Pairing of 34 active spin-½ fermions in an evenly spaced ladder of 10-fold levels: quasi-spin bounds

The model keeps five levels at ε = 0, 1, 2, 3, 4 (in model units), with room for Ω = 5, 5, 5, 5, 5 time-reversed pairs. All 34 spin-½ fermions are paired (seniority 0). With p_j pairs in level j, and S₊ = Σ S_j₊ creating a pair in any state,
H = 2 p₂ + 4 p₃ + 6 p₄ + 8 p₅ − G S₊S₋, G = 0.4.
Bound the lowest energy E in this sector.

Bounds are rounded outwards (lower ones down, upper ones up), and the terms that go into them to the safe side. Gaps come from the printed numbers, unless stated otherwise.

The levels are quasi-spins 5/2, 5/2, 5/2, 5/2, 5/2, with S_j₊S_j₋ = p_j(Ω_j − p_j + 1). The Fermi sea p = (5, 5, 5, 2, 0) gives E ≤ 42 − 0.4·(5·1 + 5·1 + 5·1 + 2·4) = 32.8. The total quasi-spin is ≤ 25/2, so its Casimir gives S₊S₋ ≤ 17·9 = 153 and E ≥ 42 − 0.4·153 = −19.2. The state φ that attains 153 fills each level to 17/25, and has energy (17/25)·100 − 61.2 ≤ 6.8.

Pair vibrations (RPA). Close the lowest three levels, with 15 pairs and energy 30. Let b = S_j₋/√Ω_j above and S_j₊/√Ω_j below. Then b†b is at most the number of excitations and [b, b†] ≤ 1, so Bogoliubov's sum of squares for true bosons, if stable, still bounds H from below. Give the bosons the coupling 0.067, and bound the other 0.333 of G by the Casimir. The modes solve
5/z + 5/(z − 2) + 5/(z − 4) + 5/(6 − z) + 5/(8 − z) = 1/0.067.
At z = 5.24 the left side is at most 0.955 + 1.544 + 4.033 + 6.579 + 1.812 < 1/0.067, so this chemical potential is stable, and the roots below that are ≤ 0.29, 2.37 and 4.78. Their shifts from the closed levels give the zero-point energy, and the two extra pairs count at the chemical potential, so E ≥ 30 + 2·5.24 − (0.29 − 0) − (2.37 − 2) − (4.78 − 4) − 0.333·153 ≥ −12.0.

Cauchy–Schwarz. Here the hole ordering S₊S₋ = S₋S₊ + 9 does better. With weights w = 0.17, 0.17, 0.21, 0.23, 0.22 of sum 1, S₋S₊ ≤ Σ S_j₋S_j₊/w_j, so H ≥ Σ f_j(p_j) − 3.6 with convex f_j:
f₁ = −(0.4/0.17)(p + 1)(5 − p), increments −7.1, −2.4, 2.4, 7.1, 11.8
f₂ = 2 p − (0.4/0.17)(p + 1)(5 − p), increments −5.1, −0.4, 4.4, 9.1, 13.8
f₃ = 4 p − (0.4/0.21)(p + 1)(5 − p), increments −1.7, 2.1, 5.9, 9.7, 13.5
f₄ = 6 p − (0.4/0.23)(p + 1)(5 − p), increments 0.8, 4.3, 7.7, 11.2, 14.7
f₅ = 8 p − (0.4/0.22)(p + 1)(5 − p), increments 2.5, 6.2, 9.8, 13.5, 17.1
The 17 smallest increments end at 9.7 (next: 9.8) and give p = (4, 4, 4, 3, 2), so E ≥ −11.77 − 3.77 + 6.47 + 4.08 − 0.37 − 3.6 ≥ −9.0.

Two-level pieces. Write H as a sum of four pieces, each with one step of the spectrum and a share of G, so that E is at least the sum of their minima. With q pairs above level k, a piece is tridiagonal in q, for two quasi-spins that Perron–Frobenius makes maximal.
k | piece | quasi-spins | q | lowest ≥
1 | 2 q − 0.06 S₊S₋ | 5/2, 10 | 12 to 17 | 16.40
2 | 2 q − 0.108 S₊S₋ | 5, 15/2 | 7 to 15 | 2.02
3 | 2 q − 0.124 S₊S₋ | 15/2, 5 | 2 to 10 | −7.20
4 | 2 q − 0.108 S₊S₋ | 10, 5/2 | 0 to 5 | −11.25
Piece 1 has diagonal (17.22, 19.28, 21.58, 24.12, 26.9, 29.92) and off-diagonal −0.06·(√520, 28, √810, √640, √340). Shifted by −16.40, its pivots are 0.820, 0.597, 0.453, 1.28, 8.70, 13 > 0.
Piece 4 has diagonal (−7.344, −7.18, −6.584, −5.556, −4.096, −2.204) and off-diagonal −0.108·(√340, √640, √810, 28, √520). Shifted by 11.25, its pivots are 3.91, 3.05, 2.22, 1.44, 0.815, 1.6 > 0.
Summing all four, E ≥ −0.03.

Barta. No off-diagonal element of H is positive, so E is at least the least local energy Hψ/ψ of any ψ > 0. With the amplitude Π x_j^p_j on each placement of the 17 pairs, Hψ/ψ = Σ 2ε_j p_j − G[17 + (Σ p_j/x_j)(Σ (Ω_j − p_j) x_j)]. For x = 1, 0.86, 0.73, 0.59, 0.46, the five lowest of the 420 fillings p and the highest are
(0, 2, 5, 5, 5): 94 − 0.4·(17 + 28.5191·7.58) ≥ 0.73
(5, 2, 0, 5, 5): 74 − 0.4·(17 + 26.67·6.23) ≥ 0.73
(1, 1, 5, 5, 5): 92 − 0.4·(17 + 28.3563·7.44) ≥ 0.81
(5, 1, 1, 5, 5): 76 − 0.4·(17 + 26.877·6.36) ≥ 0.82
(0, 3, 4, 5, 5): 92 − 0.4·(17 + 28.312·7.45) ≥ 0.83
(1, 5, 5, 5, 1): 68 − 0.4·(17 + 24.312·5.84) ≥ 4.40
So E ≥ 0.73.

The projected BCS state (S₁₊ + 0.84 S₂₊ + 0.69 S₃₊ + 0.56 S₄₊ + 0.45 S₅₊)¹⁷|0⟩/17! has a squared norm of about 5.52, the t¹⁷ coefficient of (1 + t)⁵ (1 + 0.7056 t)⁵ (1 + 0.4761 t)⁵ (1 + 0.3136 t)⁵ (1 + 0.2025 t)⁵. It has ⟨p⟩ ≈ 4.17, 3.89, 3.50, 3.00, 2.44 and, from unrounded values, Σ 2ε_j⟨p_j⟩ ≤ 59.2916 and ⟨S₊S₋⟩ ≥ 142.3681, so E ≤ 59.2916 − 0.4·142.3681 ≤ 2.345. Barta's least and greatest local energies Hψ/ψ for a converged ψ > 0 (420 components, 20 ms) give 2.341 ≤ E ≤ 2.342, with ⟨p⟩ ≈ 4.17, 3.89, 3.51, 3.00, 2.42. That upper bound is a gain of 30.458 on the sea, of which this projected state misses 0.0098%.

The column G = 0.4 gives the gap from each lower bound above to 2.342, as a share of that gain. The other two use their own gains, and retuned, unrounded bounds.
method | G = 0.1 | G = 0.4 | G = 1.6 | time
Casimir | 766% | 71% | 14% | <1 ms
bosons | 280% | 47% | 9.6% | 80 ms
Cauchy–Schwarz | 118% | 37% | 24% | 30 ms
two-level pieces | 167% | 7.8% | 0.36% | 50 ms
Barta | 111% | 5.3% | 0.22% | 60 ms